Kambe's coupling scheme for a Heisenberg magnet on two triangles that share a side

Site i has spin sᵢ and spin vector Sᵢ (ħ = 1). Find the lowest eigenvalue E₀, and the fields h at which the magnetization jumps when −hΣᵢ Sᵢᶻ is added, for
  (a) H = S₁·S₃ + S₁·S₄ + S₂·S₃ + S₂·S₄ + 2S₃·S₄, with spin 1/2 on sites 1 and 2; 5/2 on sites 3 and 4
  (b) H = 2S₁·S₃ + 2S₁·S₄ + 2S₂·S₃ + 2S₂·S₄ + S₃·S₄, with all spins 1/2
  (c) H = S₁·S₃ + S₁·S₄ + S₂·S₃ + S₂·S₄ + 6S₃·S₄, with spin 3/2 on sites 1 and 2; 1 on sites 3 and 4

(a) Let A = S₁ + S₂, B = S₃ + S₄, S = A + B. Then
  H = 2S₃·S₄ + A·B = −(1/2)A² + (1/2)B² + (1/2)S² − 35/2.
These squares commute, a group of spin p has the square p(p + 1), and only the triangle rule ties their spins. For each spin of each group, keep the least sum of the terms within it, with the spins of its two parts that reach it:
  For A, spin 0 gives 0; 1 gives −1
  For B, spin 0 gives 0; 1 gives 1; 2 gives 3; 3 gives 6; 4 gives 10; 5 gives 15
  For S, spin 0 from (0, 0) gives 0; 1 from (1, 0) gives −1 + 1 = 0; 2 from (1, 1) gives −1 + 1 + 3 = 3; 3 from (1, 2) gives −1 + 3 + 6 = 8; 4 from (1, 3) gives −1 + 6 + 10 = 15; 5 from (1, 4) gives −1 + 10 + 15 = 24; 6 from (1, 5) gives −1 + 15 + 21 = 35

So E₀ = −35/2, at total spin 0 or 1. Minimizing each square separately would give −37/2, 5.7% too low. The slopes of the lower convex hull of the last line are the fields: the magnetization jumps to 2 at h = 3, to 3 at h = 5, to 4 at h = 7, to 5 at h = 9 and to 6 at h = 11.

(b) With the same groups,
  H = S₃·S₄ + 2A·B = −A² − (1/2)B² + S² − 3/4.
The least partial sums are
  For A, spin 0 gives 0; 1 gives −2
  For B, spin 0 gives 0; 1 gives −1
  For S, spin 0 from (1, 1) gives −2 − 1 = −3; 1 from (1, 1) gives −2 − 1 + 2 = −1; 2 from (1, 1) gives −2 − 1 + 6 = 3

So E₀ = −3 − 3/4 = −15/4, at total spin 0. Every square is at its own optimum. The magnetization jumps to 1 at h = 2 and to 2 at h = 4.

(c) With the same groups,
  H = 6S₃·S₄ + A·B = −(1/2)A² + (5/2)B² + (1/2)S² − 12.
The least partial sums are
  For A, spin 0 gives 0; 1 gives −1; 2 gives −3; 3 gives −6
  For B, spin 0 gives 0; 1 gives 5; 2 gives 15
  For S, spin 0 from (0, 0) gives 0; 1 from (1, 0) gives −1 + 1 = 0; 2 from (2, 0) gives −3 + 3 = 0; 3 from (3, 0) gives −6 + 6 = 0; 4 from (3, 1) gives −6 + 5 + 10 = 9; 5 from (3, 2) gives −6 + 15 + 15 = 24

So E₀ = −12, at total spin 0, 1, 2 or 3. Minimizing each square separately would give −18, 50% too low. The magnetization jumps to 4 at h = 9 and to 5 at h = 15.